Is Seidl's plan optimal for three electrons with a softened Coulomb repulsion?

On a continuous line, the unit cells from x = 0 to 8 have constant densities ρ = A 0.25, B 0.35, C 0.4, D 0.2, E 0.6, F 0.3, G 0.6, H 0.3. Pairs at distance d repel with w = 1/√(d² + 25). V is the least mean repulsion of any plan, a joint distribution of the 3 positions with density ρ.

Bounds on V are rounded outwards (lower ones down, upper ones up), and percentages come from the printed numbers. Numbers after “at least” are rounded down, and those after “within” up, as is the constant κ.

With ∫xρ = 12.85 and ∫x²ρ = 69.50, the mean d² of a pair is at most (69.50 − 165.12/3) ≈ 14.5, which would need a fixed centre of mass. As w is falling and convex in d², V ≥ 0.477.

The running totals of ρ are 0.25, 0.6, 1, 1.2, 1.8, 2.1, 2.7, 3. Seidl's plan puts particles where they reach t, t + 1 and t + 2, for t uniform in (0, 1), moving linearly through
t | positions | repulsion, at the unrounded positions
0 | 0, 3, 5.67 | 0.480
0.1 | 0.4, 3.5, 6 | 0.482
0.2 | 0.8, 4, 6.17 | 0.488
0.25 | 1, 4.08, 6.25 | 0.492
0.6 | 2, 4.67, 6.83 | 0.504
0.7 | 2.25, 4.83, 7 | 0.506
0.8 | 2.5, 5, 7.33 | 0.504
1 | 3, 5.67, 8 | 0.499
Integrating over t gives V ≤ 0.4966531. The plan would be optimal if w were convex in d, but w is concave below d ≈ 3.54. The tangent at d = 6.37 stays under w down to 0, and using it on that stretch makes w convex and gives V ≥ 0.4777422. The two differ because neighbours come within 2.17.

A plan on cell centres becomes a continuous one, with the same distances, when all particles slide together across their cells. This one gives V ≤ 0.4942:
probability | cells | d | repulsion, rounded
0.15 | AEG | 4, 6, 2 | 0.1562 + 0.1280 + 0.1857 = 0.4699
0.1 | AFF | 5, 5, 0 | 0.1414 + 0.1414 + 0.2000 = 0.4828
0.25 | BEG | 3, 5, 2 | 0.1715 + 0.1414 + 0.1857 = 0.4986
0.1 | BFG | 4, 5, 1 | 0.1562 + 0.1414 + 0.1961 = 0.4937
0.2 | CDH | 1, 5, 4 | 0.1961 + 0.1414 + 0.1562 = 0.4937
0.1 | CEG | 2, 4, 2 | 0.1857 + 0.1562 + 0.1857 = 0.5276
0.1 | CEH | 2, 5, 3 | 0.1857 + 0.1414 + 0.1715 = 0.4986

For a lower bound, take any plan and round each coordinate up or down at random, independently and without bias, to a mesh of spacing h. That adds a variance of h²/6 on average, so if w″ ≤ κ the repulsion rises by at most κh²/6 for each pair, or κh²/2 in all. Here w″ peaks at d² = 37.5, and κ = 0.00162 suffices. Whatever the plan, each cell's weight goes equally to its ends, giving node occupations m. So for any potential u on the nodes, the rounded plan costs at least the mesh bound, Σmu + min(repulsion − Σu), minimized over all their configurations. For h = 1, with an optimal u rounded:
x = 0, 1, 2, 3, 4, 5, 6, 7, 8: m = 0.125, 0.3, 0.375, 0.3, 0.4, 0.45, 0.45, 0.45, 0.15; u = 0, 0.0281, 0.0568, 0.0814, 0.0923, 0.0923, 0.0814, 0.0576, 0.0281
Rounded down, Σmu is 0.19937 and the minimum is 0.29187, with particles at 0, 5 and 6.

Finer meshes, with upper bounds from sliding plans across cells of side h (the best of which stands for V in gap/V), give
h | nodes | mesh bound | κh²/2, rounded up | V ≥ | V ≤ | gap/V | time
1 | 9 | 0.4912 | 0.0009 | 0.4903 | 0.4942 | 0.79% | 0.01 s
1/2 | 17 | 0.49231 | 0.00021 | 0.49210 | 0.49301 | 0.18% | 0.01 s
1/4 | 33 | 0.492551 | 0.000051 | 0.492500 | 0.492732 | 0.047% | 0.02 s
1/8 | 65 | 0.492618 | 0.000013 | 0.492605 | 0.492664 | 0.012% | 0.06 s
1/16 | 129 | 0.4926357 | 0.0000032 | 0.4926325 | 0.4926470 | 0.0029% | 0.2 s
1/32 | 257 | 0.4926400 | 0.0000008 | 0.4926392 | 0.4926430 | 0.00077% | 1 s

In the finest mesh plan, particles can coincide, and the centre of mass has variance 0.079, against 0.48 in Seidl's. A particle's mean distance to its nearest neighbour, by its cell, is (uncertified)
cell | A | B | C | D | E | F | G | H
Seidl's plan | 3.11 | 2.88 | 2.58 | 2.46 | 2.18 | 2.42 | 2.19 | 2.31
mesh plan | 4.72 | 3.15 | 1.33 | 0.75 | 1.86 | 0.53 | 1.82 | 3.81

The best of these bounds are 0.4926392 ≤ V ≤ 0.4926430, so Seidl's plan is too high by at least 0.81%. Changing the range in w = 1/√(d² + s), and taking the better of the mesh h = 1/16 and the bounds from Seidl's plan:
s | V ≥ | V ≤ | Seidl's plan | which is
2.25 | 0.8719 | 0.8720 | 0.8720 | optimal, as the tangent at d = 1.91 leaves w unchanged at all its distances
9 | 0.67760 | 0.67765 | 0.67879 | too high by at least 0.16%
64 | 0.341494 | 0.341501 | 0.343630 | too high by at least 0.62%
225 | 0.194071 | 0.194074 | 0.194564 | too high by at least 0.25%